Heisenberg network of six spins with a mode that reaches one spin

With Pauli matrices X, Y, Z, and no cut-off on the quanta, whose energy is the unit,
H = h + a†a + gV(a + a†), g = 2,
h = X₁X₂ + Y₁Y₂ + Z₁Z₂ + X₁X₅ + Y₁Y₅ + Z₁Z₅ + X₂X₃ + Y₂Y₃ + Z₂Z₃ + X₂X₄ + Y₂Y₄ + Z₂Z₄ + X₂X₆ + Y₂Y₆ + Z₂Z₆ + X₃X₄ + Y₃Y₄ + Z₃Z₄ + X₃X₅ + Y₃Y₅ + Z₃Z₅ + X₃X₆ + Y₃Y₆ + Z₃Z₆ + X₄X₅ + Y₄Y₅ + Z₄Z₅ + X₄X₆ + Y₄Y₆ + Z₄Z₆,
V = Z₃.
Enclose the lowest energy E.

Bounds are rounded outwards (lower ones down, upper ones up). Gaps come from the printed numbers.

h has the lowest level −11.790. With |A|² = A†A, dropping |a + gV|² leaves h − 4V² ≥ −15.791, where
V² = 1.
The bound ignores the commutators
C = [h, V] = −2i(X₂Y₃ − Y₂X₃ − X₃Y₄ + Y₃X₄ − X₃Y₅ + Y₃X₅ − X₃Y₆ + Y₃X₆),
D = [V, C] = −4(X₂X₃ + Y₂Y₃ + X₃X₄ + Y₃Y₄ + X₃X₅ + Y₃Y₅ + X₃X₆ + Y₃Y₆),
C†C = 32 − 8(Z₂Z₃ − X₂X₄ − Y₂Y₄ − X₂X₅ − Y₂Y₅ − X₂X₆ − Y₂Y₆ + Z₃Z₄ + Z₃Z₅ + Z₃Z₆ − X₄X₅ − Y₄Y₅ − X₄X₆ − Y₄Y₆ − X₅X₆ − Y₅Y₆).

Eigenstates have ⟨[H, Va]⟩ = ⟨(C − V)a − gV²⟩ = 0. Adding cg times this and its adjoint turns the square into |a + g(1 − c)V − gcC|², and leaves h − g²[(1 + c²)V² − c(1 − c)D + c²C†C]. Its lowest level, a lower bound on E for any c, is at least −15.056 at c = 0.02, −14.750 at 0.03, −14.267 at 0.05, −15.658 at 0.1 and −18.787 at 0.15 (near the best of eleven values tried, 20 ms in all). For c = 0.05 the operator is
h − 4.01V² + 0.19D − 0.01C†C = −4.33 + X₁X₂ + Y₁Y₂ + Z₁Z₂ + X₁X₅ + Y₁Y₅ + Z₁Z₅ + Z₂Z₄ + Z₂Z₆ + Z₄Z₅ + Z₄Z₆ + 0.24(X₂X₃ + Y₂Y₃ + X₃X₄ + Y₃Y₄ + X₃X₅ + Y₃Y₅ + X₃X₆ + Y₃Y₆) + 1.08(Z₂Z₃ + Z₃Z₄ + Z₃Z₅ + Z₃Z₆) + 0.92(X₂X₄ + Y₂Y₄ + X₂X₆ + Y₂Y₆ + X₄X₅ + Y₄Y₅ + X₄X₆ + Y₄Y₆) − 0.08(X₂X₅ + Y₂Y₅ + X₅X₆ + Y₅Y₆).

The adiabatic bound works with the coordinate q = (a + a†)/2 instead. The zero-point energy of an oscillator of frequency κ gives a†a ≥ (1 − κ²)q² − (1 − κ)/2, and what is left can be minimized at each q. The lowest level of h + 4qV is concave in q, so it lies above its chords, and its slope is at most 4 in size. At q = 0, ±0.4, …, ±2.4 it is at least −11.791, −12.312, −13.468, −14.853, −16.329, −17.849, −19.393. With κ = 0.05 the worst piece is −10.249 − 3.8q + 0.9975q² − 0.475, at q ≈ 1.905, so E ≥ −14.344. A finer and wider grid gives −14.340 at κ = 0.05, and a coherent state at q = 1.9 gives E ≤ −13.855.

Ritz gives −12.441 with 1 quantum, −12.826 with 2, −13.423 with 4, −13.840 with 8 and −13.8815263 with 16. From below, E ≥ x if every 64×64 pivot Fₙ = h + n − x − (n + 1)g²VFₙ₊₁⁻¹V is positive, where a completed square shows Fₙ ≥ n/2 for large n. With that and Ritz at 37 quanta, E is in [−13.8815313, −13.8815312] (0.2 s). Relative to the shift from h's level (≈ 2.09) the gaps are 91% (square), 18% (commutator) and 22% (adiabatic).

uncertified means | h | D | C†C
lowest level at c = 0 | −11.79 | 10.21 | 30.62
at c = 0.05 | −11.65 | 8.85 | 29.09
Ritz state, with ⟨a†a⟩ ≈ 3.5 | −10.26 | 3.34 | 28.54

As g varies, with the lower bounds on the left:
g | square | commutator (c) | adiabatic (κ) | E | coherent state
0.5 | −12.041 | −11.891 (0.1) | −11.851 (0.88) | [−11.838, −11.837] | −11.790
1 | −12.791 | −12.204 (0.1) | −12.083 (0.5) | [−12.011, −12.010] | −11.790
1.5 | −14.041 | −12.785 (0.1) | −12.831 (0.15) | [−12.512, −12.511] | −12.366
2 | −15.791 | −14.267 (0.05) | −14.340 (0.05) | [−13.882, −13.881] | −13.855
3 | −20.791 | −18.802 (0.03) | −19.151 (0.05) | [−18.658, −18.657] | −18.652
4 | −27.791 | −26.190 (0.02) | −26.078 (0) | [−25.579, −25.578] | −25.576